A lower bound worked in full for HBeO, (3e, 4o)

The model geometry is linear, with these bond lengths in Å: Be–O 1.49; Be–H 1.33. H is the Coulomb Hamiltonian of 3 electrons in the 4 natural orbitals of a ²B₂ CASSCF/cc-pVDZ solution, with 5 inner orbitals (5 a₁) kept full.

Orbitals (C2v labels; outer means beyond the valence shells):
1 (b₁), 2 (b₂): O 2pπ
3 (b₁), 4 (b₂): partly outer O pπ

With E_pq = Σ_σ a†_pσ a_qσ, and leaving out the constant energy of the nuclei and inner orbitals, H = Σ h_pq E_pq + ½ Σ (pq|rs)(E_pq E_rs − δ_qr E_ps). The integrals below, rounded to whole millihartrees (mEh), define this finite model, whose lower bounds say nothing about the continuum. Those not related to them by permutation symmetry are zero.
h₁₁ = −1853, h₂₂ = −1897, h₃₃ = −800, h₄₄ = −719, h₁₃ = −402, h₂₄ = −343
(11|11) = 701, (22|22) = 751, (33|33) = 535, (44|44) = 529, (11|22) = 655, (11|33) = 590, (11|44) = 541, (22|33) = 560, (22|44) = 604, (33|44) = 487
(12|12) = 35, (13|13) = 160, (14|14) = 15, (23|23) = 16, (24|24) = 154, (34|34) = 22
(11|13) = 207, (11|24) = 175, (12|14) = 10, (12|23) = 14, (12|34) = 23, (13|22) = 197, (13|24) = 125, (13|33) = 159, (13|44) = 140, (14|23) = 16, (14|34) = 5, (22|24) = 213, (23|34) = 8, (24|33) = 140, (24|44) = 146

Enclose its lowest doublet energy E by a trial state and a certificate short enough to check.

Energy bounds are rounded outwards (lower ones down, upper ones up), and floors on eigenvalues and the certificate's constant are rounded down. Gaps come from the printed energies.

The determinant Φ with occupations |2100⟩ has E₀ = 2h₁₁ + h₂₂ + (11|11) + 2(11|22) − (12|12) = −3627. These orthogonal functions have its spin:
E₃₁²Φ/2, with coupling to Φ (13|13) = 160, lies −2h₁₁ + 2h₃₃ − (11|11) + (33|33) − 2(11|22) + 2(22|33) + (12|12) − (23|23) = 1769 above it
E₃₁E₄₂Φ, with squared norm 2 and coupling to Φ 2(13|24) − (14|23) = 234
On Φ and these, H − E₀ has the lower triangle [0; 160, 1769; 234, 227, 4029]. The coefficients 1, −0.08, −0.05 give E ≤ −3627 − 25.7899/1.0114 ≤ −3652.49. Full CI, which is numerically exact, gives E ≤ −3653.622, so the correlation energy E₀ − E is 26.622 mEh.

On 3 electrons, H is a sum over pairs of K = (h + h′)/2 + v, where h and h′ act on the pair's two electrons and v is their repulsion. A doublet has on average 1.5 singlet and 1.5 triplet pairs. Each costs at least K's lowest eigenvalue for its spin (the D condition). The normalized pair 11 has 2×(−1853)/2 + 701 = −1152.0, and 12 has (−1853 − 1897)/2 + 655 ± 35. Here are K's blocks, as rounded lower triangles, each with a floor on its eigenvalues that was proved by exact elimination.
Singlet 11, 13, 22, 24, 33, 44: [−1152.0; 8.5, −576.5; 35.0, 19.8, −1146.0; 14.1, 39.0, 58.7, −550.0; 160.0, −59.4, 16.0, 11.3, −265.0; 15.0, 7.1, 154.0, −36.1, 22.0, −190.0] ≥ −1207.1
Singlet 12, 14, 23, 34: [−1185.0; 13.5, −730.0; 10.0, 148.0, −772.5; 141.0, −56.0, −23.5, −250.5] ≥ −1207.0
Triplet 12, 14, 23, 34: [−1255.0; −6.5, −760.0; 18.0, −102.0, −804.5; 109.0, −66.0, 39.5, −294.5] ≥ −1267.7
Triplet 13, 24: [−896.5; 7.0, −858.0] ≥ −897.8
So E ≥ −1.5×1207.1 − 1.5×1267.7 = −3712.2, a gap of 220% of the correlation energy.

Holes give the Q condition. The full shell has the Fock elements F₁₁ = −1853 + 701 + 2×655 − 35 + 2×590 − 160 + 2×541 − 15 = 2210, F₂₂ = −1897 + 751 + 2×655 − 35 + 2×560 − 16 + 2×604 − 154 = 2287, F₃₃ = −800 + 535 + 2×590 − 160 + 2×560 − 16 + 2×487 − 22 = 2811, F₄₄ = −719 + 529 + 2×541 − 15 + 2×604 − 154 + 2×487 − 22 = 2883, F₁₃ = 619 and F₂₄ = 628, and the energy tr(h + F) = 4922. Its 5 holes have −F for h and the same repulsion, and form 4 singlet and 6 triplet pairs.
Singlet 11, 13, 22, 24, 33, 44: [−404.0; 73.9, −505.3; 35.0, 19.8, −392.5; 14.1, 39.0, 79.2, −534.5; 160.0, 6.0, 16.0, 11.3, −870.5; 15.0, 7.1, 154.0, −15.6, 22.0, −912.5] ≥ −963.5
Singlet 12, 14, 23, 34: [−434.3; 28.0, −717.3; 56.3, 148.0, −698.5; 141.0, −9.8, −9.0, −914.5] ≥ −955.1
Triplet 12, 14, 23, 34: [−504.3; 8.0, −747.3; −28.3, −102.0, −730.5; 109.0, −19.8, 25.0, −958.5] ≥ −987.4
Triplet 13, 24: [−825.3; 7.0, −842.5] ≥ −845.0
So E ≥ 4922 − 4×963.5 − 6×987.4 = −4856.4, a gap of 4518%.

Subtracting squares first does better. Let γ_pq = ⟨E_pq⟩ and Γ_pq,rs = Σ_στ ⟨a†_pσ a†_qτ a_sτ a_rσ⟩ = Γ_qp,sr = Γ_rs,pq in a real state, so that ⟨H⟩ = Σ h_pq γ_pq + ½ Σ (pr|qs) Γ_pq,rs. ‖B‖² is ⟨B†B⟩ summed over any spin components, P†_pq = a†_p↑a†_q↓ + a†_q↑a†_p↓ (one term if p = q), and σ_pq = a†_p σ a_q with Pauli's matrices.
s₁ = ‖P†₂₂ + 0.64P†₁₁ + 0.1P†₁₃ + 0.05P†₄₄‖² = 1.4321 − 0.4196γ₁₁ − γ₂₂ − 0.01γ₃₃ − 0.0025γ₄₄ − 0.128γ₁₃ + 0.2048Γ₁₁,₁₁ + 0.01Γ₁₃,₁₃ + 0.01Γ₁₃,₃₁ + 0.5Γ₂₂,₂₂ + 0.00125Γ₄₄,₄₄ + 0.128Γ₁₁,₁₃ + 0.64Γ₁₁,₂₂ + 0.032Γ₁₁,₄₄ + 0.2Γ₁₃,₂₂ + 0.01Γ₁₃,₄₄ + 0.05Γ₂₂,₄₄
s₂ = ‖E₁₃ + 0.84E₂₄ + 0.14E₃₁ + 0.13E₄₂‖² = 0.0196γ₁₁ + 0.0169γ₂₂ + γ₃₃ + 0.7056γ₄₄ + 1.0196Γ₁₃,₃₁ + 0.7225Γ₂₄,₄₂ + 0.28Γ₁₁,₃₃ + 0.4952Γ₁₂,₃₄ + 1.7164Γ₁₄,₃₂ + 0.2184Γ₂₂,₄₄
s₃ = ‖σ₂₄ + 0.93σ₄₄ + 0.54σ₃₃ + 0.21σ₁₃‖² = 1.0071γ₃₃ + 5.5947γ₄₄ − 0.0882Γ₁₃,₁₃ − 0.0441Γ₁₃,₃₁ − 2Γ₂₄,₂₄ − Γ₂₄,₄₂ − 0.8748Γ₃₃,₃₃ − 1.0044Γ₃₄,₃₄ − 2.0088Γ₃₄,₄₃ − 2.5947Γ₄₄,₄₄ − 0.6804Γ₁₃,₃₃ − 0.84Γ₁₄,₂₃ − 0.42Γ₁₄,₃₂ − 0.3906Γ₁₄,₃₄ − 0.7812Γ₁₄,₄₃ − 2.16Γ₂₃,₃₄ − 1.08Γ₂₃,₄₃ − 5.58Γ₂₄,₄₄
s₄ = ‖E₁₄ + 0.98E₂₃ + 0.21E₁₂ + 0.13E₂₁‖² = 0.0169γ₁₁ + 0.0441γ₂₂ + 0.9604γ₃₃ + γ₄₄ + 0.2548γ₁₃ + 0.42γ₂₄ + 0.061Γ₁₂,₂₁ + Γ₁₄,₄₁ + 0.9604Γ₂₃,₃₂ + 0.0546Γ₁₁,₂₂ + 0.26Γ₁₁,₂₄ + 0.2548Γ₁₂,₂₃ + 0.42Γ₁₂,₄₁ + 0.4116Γ₁₃,₂₂ + 1.96Γ₁₃,₄₂
s₅ = ‖E₂₄ − 0.58E₁₃ + 0.17E₂₂ − 0.16E₁₁‖² = 0.0256γ₁₁ + 0.0289γ₂₂ + 0.3364γ₃₃ + γ₄₄ + 0.1856γ₁₃ + 0.34γ₂₄ + 0.0256Γ₁₁,₁₁ − 0.0544Γ₁₂,₁₂ + 0.3364Γ₁₃,₃₁ + 0.0289Γ₂₂,₂₂ + Γ₂₄,₄₂ + 0.1856Γ₁₁,₁₃ − 0.32Γ₁₂,₁₄ − 0.1972Γ₁₂,₃₂ − 1.16Γ₁₄,₃₂ + 0.34Γ₂₂,₂₄

In ⟨H⟩ − 45.1s₁ − 349.5s₂ − 52s₃ − 51.6s₄ − 27s₅, these coefficients change:
constant: −1.4321×45.1 ≥ −64.59
γ₁₁: −1853 + 0.4196×45.1 − 0.0196×349.5 − 0.0169×51.6 − 0.0256×27 ≈ −1842.49
γ₂₂: −1897 + 45.1 − 0.0169×349.5 − 0.0441×51.6 − 0.0289×27 ≈ −1860.86
γ₃₃: −800 + 0.01×45.1 − 349.5 − 1.0071×52 − 0.9604×51.6 − 0.3364×27 ≈ −1260.06
γ₄₄: −719 + 0.0025×45.1 − 0.7056×349.5 − 5.5947×52 − 51.6 − 27 ≈ −1335.02
γ₁₃: −804 + 0.128×45.1 − 0.2548×51.6 − 0.1856×27 ≈ −816.39
γ₂₄: −686 − 0.42×51.6 − 0.34×27 ≈ −716.85
Γ₁₁,₁₁: 350.5 − 0.2048×45.1 − 0.0256×27 ≈ 340.57
Γ₁₂,₁₂: 655 + 0.0544×27 ≈ 656.47
Γ₁₂,₂₁: 35 − 0.061×51.6 ≈ 31.85
Γ₁₃,₁₃: 590 − 0.01×45.1 + 0.0882×52 ≈ 594.14
Γ₁₃,₃₁: 160 − 0.01×45.1 − 1.0196×349.5 + 0.0441×52 − 0.3364×27 ≈ −203.59
Γ₁₄,₄₁: 15 − 51.6 = −36.6
Γ₂₂,₂₂: 375.5 − 0.5×45.1 − 0.0289×27 ≈ 352.17
Γ₂₃,₃₂: 16 − 0.9604×51.6 ≈ −33.56
Γ₂₄,₂₄: 604 + 2×52 = 708
Γ₂₄,₄₂: 154 − 0.7225×349.5 + 52 − 27 ≈ −73.51
Γ₃₃,₃₃: 267.5 + 0.8748×52 ≈ 312.99
Γ₃₄,₃₄: 487 + 1.0044×52 ≈ 539.23
Γ₃₄,₄₃: 22 + 2.0088×52 ≈ 126.46
Γ₄₄,₄₄: 264.5 − 0.00125×45.1 + 2.5947×52 ≈ 399.37
Γ₁₁,₁₃: 414 − 0.128×45.1 − 0.1856×27 ≈ 403.22
Γ₁₁,₂₂: 35 − 0.64×45.1 − 0.0546×51.6 ≈ 3.32
Γ₁₁,₂₄: 20 − 0.26×51.6 ≈ 6.58
Γ₁₁,₃₃: 160 − 0.28×349.5 = 62.14
Γ₁₁,₄₄: 15 − 0.032×45.1 ≈ 13.56
Γ₁₂,₁₄: 350 + 0.32×27 = 358.64
Γ₁₂,₂₃: 28 − 0.2548×51.6 ≈ 14.85
Γ₁₂,₃₂: 394 + 0.1972×27 ≈ 399.32
Γ₁₂,₃₄: 250 − 0.4952×349.5 ≈ 76.93
Γ₁₂,₄₁: 20 − 0.42×51.6 ≈ −1.67
Γ₁₃,₂₂: 28 − 0.2×45.1 − 0.4116×51.6 ≈ −2.26
Γ₁₃,₃₃: 318 + 0.6804×52 ≈ 353.38
Γ₁₃,₄₂: 32 − 1.96×51.6 ≈ −69.14
Γ₁₃,₄₄: 10 − 0.01×45.1 ≈ 9.55
Γ₁₄,₂₃: 46 + 0.84×52 = 89.68
Γ₁₄,₃₂: 250 − 1.7164×349.5 + 0.42×52 + 1.16×27 ≈ −296.72
Γ₁₄,₃₄: 280 + 0.3906×52 ≈ 300.31
Γ₁₄,₄₃: 10 + 0.7812×52 ≈ 50.62
Γ₂₂,₂₄: 426 − 0.34×27 = 416.82
Γ₂₂,₄₄: 154 − 0.05×45.1 − 0.2184×349.5 ≈ 75.41
Γ₂₃,₃₄: 16 + 2.16×52 = 128.32
Γ₂₃,₄₃: 280 + 1.08×52 = 336.16
Γ₂₄,₄₄: 292 + 5.58×52 = 582.16
Sharing each, unrounded, among its equal moments gives new integrals, and a new K.
Singlet 11, 13, 22, 24, 33, 44: [−1161.34; −3.52, −1160.73; 3.32, −1.60, −1156.52; 4.66, −11.57, 41.29, −963.45; 62.14, −38.76, 16.00, 11.31, −634.08; 13.56, 6.75, 75.41, 158.20, 22.00, −536.28] ≥ −1168.95
Singlet 12, 14, 23, 34: [−1163.35; −0.73, −1084.35; 2.99, −103.52, −1034.02; 54.46, −28.63, 53.03, −631.85] ≥ −1168.95
Triplet 12, 14, 23, 34: [−1227.06; 0.94, −1011.15; 11.86, 193.20, −966.90; 22.46, −79.25, 75.29, −884.77] ≥ −1228.73
Triplet 13, 24: [−753.55; 57.57, −816.43] ≥ −850.59
So E ≥ −64.59 − 1.5×1168.95 − 1.5×1228.73 = −3661.11, a gap of 28%, and with the short trial state −3661.11 ≤ E ≤ −3652.49.

What each square buys, with the weights optimized afresh each time:
square | E ≥ with those up to it | E ≥ with all but it
s₁ | −3688.9 | −3690.7
s₂ | −3671.1 | −3688.9
s₃ | −3665.0 | −3669.4
s₄ | −3662.7 | −3665.0
s₅ | −3661.1 | −3662.7

A semidefinite program over all squares of aa, a†a† and a†a (DQG) certifies −3657.71 (a gap of 15%, in 0.05 s). Adding T1 and T2′, the sums of two squares of cubic operators whose three-electron terms cancel, gives −3653.711 (a gap of 0.33%, in 0.2 s).